Confining the equilibrium size of ²Σu⁺ in three electrons on charges 1, 1/2, 1/2 and 1 (line)

Three electrons move in the continuum around fixed point charges: X(1), X(2), X(3) and X(4) lie on a line in that order, with spacing R. In atomic units Ĥ = h₁ + h₂ + h₃ + 1/r₁₂ + 1/r₁₃ + 1/r₂₃ + C/R, with h = −∇²/2 − 1/r_X(1) − (1/2)/r_X(2) − (1/2)/r_X(3) − 1/r_X(4). Here C/R is the centres' exact repulsion, so C is (1/4)/1 + 2·(1/2)/1 + 2·(1/2)/2 + 1/3 ≈ 2.083. The point group is D∞h, of whose rotations about the z axis only multiples of 45° are used to sort the states. E(R) is the lowest level in ²Σu⁺ (transforming like z). Where is its minimum, with the shape held fixed?

Bounds are rounded outwards (lower ones down, upper ones up), C is rounded down in the bound for small R, and each chord's constant term comes from its rounded slope. Gaps and percentages come from the printed numbers, and the gaps are rounded up.

At each size, h is replaced by certified lower bounds on its levels, and 1/r₁₂ by the smaller (Q r₁₂ Q)⁻¹ on a set Q of orbital pairs. That is Bazley's lower bound on E, and it also gives a ρ below the next level. A normalized ψ of K correlated Gaussians gives the upper bound λ, with residual r = (Ĥ − λ)ψ. For a shift c that makes Ĥ + c positive, (Ĥ − E)(Ĥ − ρ)/(Ĥ + c) ≥ 0. This weighted form of Temple's inequality puts E within the gap μ(ρ + c)/(ρ − λ) of λ, for a certified μ ≥ ⟨r|(Ĥ + c)⁻¹|r⟩, rounded up far enough to cover the rounding of λ. An uncertified scan with a small basis locates the well and guides the choice of sizes. At R = 1.68, where ρ = −1.135 and c = 4.84:

K | λ | weighted gap
16 | −1.335 | 0.0157·3.705/0.200 ≤ 0.291
32 | −1.3407 | 0.00546·3.705/0.2057 ≤ 0.0984
64 | −1.3427 | 0.00171·3.705/0.2077 ≤ 0.0306
128 | −1.34328 | 0.000397·3.705/0.20828 ≤ 0.00707
256 | −1.34342 | 8.03×10⁻⁵·3.705/0.20842 ≤ 0.00143

The well's lowest upper bound is U = −1.34342, at R = 1.68. Other sizes, each with its own c, can do with fewer Gaussians where they lie well above that:

R | Bazley | ρ | K | λ | weighted gap | best lower bound L | seconds
0.45 | 0.0438 | 0.046 | 16 | 0.112 | no bound | 0.0438 | 17
1 | −1.2434 | −1.030 | 128 | −1.2031 | 0.000419·5.087/0.1731 ≤ 0.0124 | −1.2155 | 93
1.4 | −1.3522 | −1.147 | 256 | −1.33004 | 8.31×10⁻⁵·3.775/0.18304 ≤ 0.00172 | −1.33176 | 280
1.55 | −1.3620 | −1.125 | 256 | −1.34105 | 8.18×10⁻⁵·3.731/0.21605 ≤ 0.00142 | −1.34247 | 270
1.68 | −1.3665 | −1.135 | 256 | −1.34342 | 8.03×10⁻⁵·3.705/0.20842 ≤ 0.00143 | −1.34485 | 280
1.83 | −1.3618 | −1.139 | 256 | −1.34097 | 8.03×10⁻⁵·3.683/0.20197 ≤ 0.00147 | −1.34244 | 270
2 | −1.3574 | −1.156 | 256 | −1.33416 | 8.25×10⁻⁵·3.673/0.17816 ≤ 0.00171 | −1.33587 | 300
2.5 | −1.3180 | −1.152 | 256 | −1.30480 | 7.82×10⁻⁵·3.735/0.15280 ≤ 0.00192 | −1.30672 | 290
3.8 | −1.2460 | −1.172 | 32 | −1.2362 | 0.00527·3.82/0.0642 ≤ 0.3136 | −1.2460 | 17
7 | −1.1829 | −1.148 | 16 | −1.169 | 0.00774·4.035/0.021 ≤ 1.488 | −1.1829 | 36

Scaling lengths by R turns R²Ĥ into a kinetic energy plus R times a fixed potential, so R²E is concave and lies above its chords. Between sizes a and b, R²(E − U) is therefore at least its own chord less |U|(R − a)(b − R). Give each size with L > U the reach w = R√((L − U)/|U|), rounded down. By Cauchy–Schwarz, E stays above U between two sizes whose reaches add up to more than the step between them:

R | L − U | w | w + next w, against the step
0.45 | 1.38722 | 0.457 | 0.765 > 0.55
1 | 0.12792 | 0.308 | 0.438 > 0.4
1.4 | 0.01166 | 0.13 | 0.1712 > 0.15
1.55 | 0.00095 | 0.0412 | —
1.68 | −0.00143 | no reach | —
1.83 | 0.00098 | 0.0494 | 0.1984 > 0.17
2 | 0.00755 | 0.149 | 0.562 > 0.5
2.5 | 0.03670 | 0.413 | 1.433 > 1.3
3.8 | 0.09742 | 1.02 | 3.43 > 3.2
7 | 0.16052 | 2.41 | —

For small R, uniting the centres and dropping the electrons' repulsion (each at least a 1s level, charge 3) gives E ≥ −13.5 + 2.0833/R, which is at least 7.33 up to R = 0.1. Its reach there is 0.254, and 0.711 > 0.35 joins it to R = 0.45. Over R ≤ 7, then, E is lowest between R = 1.55 and 1.83 (±8.3%), which proves a local minimum. The chords there, rounded down to R²E ≥ 3.57588 − 4.38785R and 4.04421 − 4.66662R, keep E above −1.3461 and −1.3463, so that minimum is in [−1.3463, −1.34342]. Reaching R = 7 from there costs at least 0.16052. The minimum is between 0.21842 and 0.2213 below separated centres with one 1s electron on a charge 1, one 1s electron on another charge 1 and one 1s electron on a charge 1/2 (−1/2 − 1/2 − 1/8 = −1.125), a depth known to ±0.65%. Other ways of breaking up, or of changing shape, may lie lower. Bazley's bounds alone first exceed U at R = 1 and 2.5, going outwards.